A particle in a floor plan of eleven rectangles

· · A · B C
· D E F G ·
H I · J · ·
K · · · · ·

The columns are 2, 1, 3, 1, 1 and 1 wide, and the rows, from the top, 1, 2, 1 and 1 high. Bound the lowest eigenvalue λ of the continuum −∇² in the lettered region, with ψ = 0 on its walls. Is the five-point finite-difference eigenvalue a bound here?

Bounds are rounded outwards (lower ones down, upper ones up). Gaps and percentages come from the printed bounds.

Enlarging the region lowers λ, so the enclosing 9×5 box gives λ ≥ π²(1/81 + 1/25) ≥ 0.5166. Rounding it into a disc of the same area 23 also lowers it (Faber–Krahn), so λ ≥ 2.4048²π/23 ≥ 0.7899. Along a wall-to-wall chord of length ℓ, the kinetic energy is at least π²/ℓ² per unit probability. Summed over the axis-parallel chords through a point, 1/ℓ² is 1/36 + 1/9 = 5/36 in D, E, F and G; 1/9 + 1/9 = 2/9 in A and I; 1/9 + 1/4 = 13/36 in B and H; 1/4 + 1/4 = 1/2 in K; 1/9 + 1 = 10/9 in J; 1/4 + 1 = 5/4 in C. So λ ≥ 5π²/36 ≥ 1.370.

The inscribed 3×3 rectangle AE gives λ ≤ 2π²/9 ≤ 2.194. A better trial state mixes the normalized ground states of two rectangles, each extended by zero: u₁ on AE (3×3, level 2.194) and u₂ on DEFG (6×2, level 2.742). Where they overlap, (∫uᵢuⱼ, ∫∇uᵢ·∇uⱼ) is (0.664, 0.911) for u₁u₂. These are rounded to the safe side, and ψ = 2u₁ + u₂ has ∫ψ² ≥ 7.656 and ∫|∇ψ|² ≤ 15.162, so λ ≤ 1.981.

Hersch's method gives each shared edge its own number p, and adds p∫ψ² over that edge to the energy on one side and −p∫ψ² on the other, which changes nothing in total. Each rectangle then separates into intervals with these Robin coefficients at their ends (∞ at walls), and λ is at least the lowest rectangle's level. The table gives each interval's two coefficients and its ground state, with rounded constants and coordinates measured within the rectangle, and adds up the exact levels, each rounded down.

rectangle | x ends: ground state | y ends: ground state | level ≥
A | (∞, ∞): sin(πx/3) | (−0.8, ∞): sin(0.759(1−y)) | 1.096 + 0.576 = 1.672
B | (∞, 2.8): sin(2.43x) | (−2.1, ∞): sinh(2.03(1−y)) | 5.892 − 4.116 = 1.776
C | (−2.8, ∞): sinh(2.78(1−x)) | (∞, ∞): sin(πy) | −7.720 + 9.869 = 2.149
D | (∞, −1): x | (1.9, ∞): sin(1.28(2−y)) | 1.626
E | (1, 0.6): sin(0.603x + 0.54) | (∞, 0.8): sin(1.10y) | 0.364 + 1.209 = 1.573
F | (−0.6, 1): sinh(0.420(1−x) + 0.45) | (2.8, ∞): sin(1.35(2−y)) | −0.177 + 1.813 = 1.636
G | (−1, ∞): (1−x) | (∞, 2.1): sin(1.29y) | 1.675
H | (∞, −1.6): sinh(1.59x) | (1.2, ∞): sin(2.09(1−y)) | −2.543 + 4.375 = 1.832
I | (1.6, ∞): sin(2.20(1−x)) | (∞, −1.9): sinh(1.80y) | 4.838 − 3.236 = 1.602
J | (∞, ∞): sin(πx) | (∞, −2.8): sinh(2.78y) | 9.869 − 7.720 = 2.149
K | (∞, ∞): sin(πx/2) | (∞, −1.2): sinh(0.790y) | 2.467 − 0.625 = 1.842

Hence λ ≥ 1.573, set by E. Subdividing tightens this. Each row below uses the optimal p on its grid for the lower bound, and Rayleigh–Ritz with piecewise biquadratic functions for the upper one. Graded parts grow as 1:3:5:… from both ends.

parts per side | numbers p | functions | lower | upper | gap/upper | time
1 | 10 | 21 | 1.597 | 1.779 | 10% | 6 ms
2 equal | 64 | 129 | 1.641 | 1.758 | 6.7% | 10 ms
4 equal | 304 | 609 | 1.687 | 1.745 | 3.3% | 30 ms
8 equal | 1312 | 2625 | 1.712 | 1.740 | 1.6% | 0.1 s
8 graded | 1312 | 2625 | 1.725 | 1.737 | 0.69% | 0.1 s
16 graded | 5440 | 10881 | 1.7328 | 1.7364 | 0.21% | 0.6 s

The certificate's 1.573 closes 55% of the gap between the chords' 1.370 and the upper bound 1.7364.

On a box, the five-point Laplacian always underestimates λ. On this region it gives, in floating point:

spacing | inner points | eigenvalue | verdict
1/2 | 61 | 1.7640 | too high
1/3 | 160 | 1.7593 | too high
1/4 | 305 | 1.7545 | too high
1/6 | 733 | 1.7484 | too high
1/8 | 1345 | 1.7451 | too high
1/12 | 3121 | 1.7418 | too high
1/16 | 5633 | 1.7402 | too high
1/24 | 12865 | 1.7386 | too high

So it is not a lower bound here.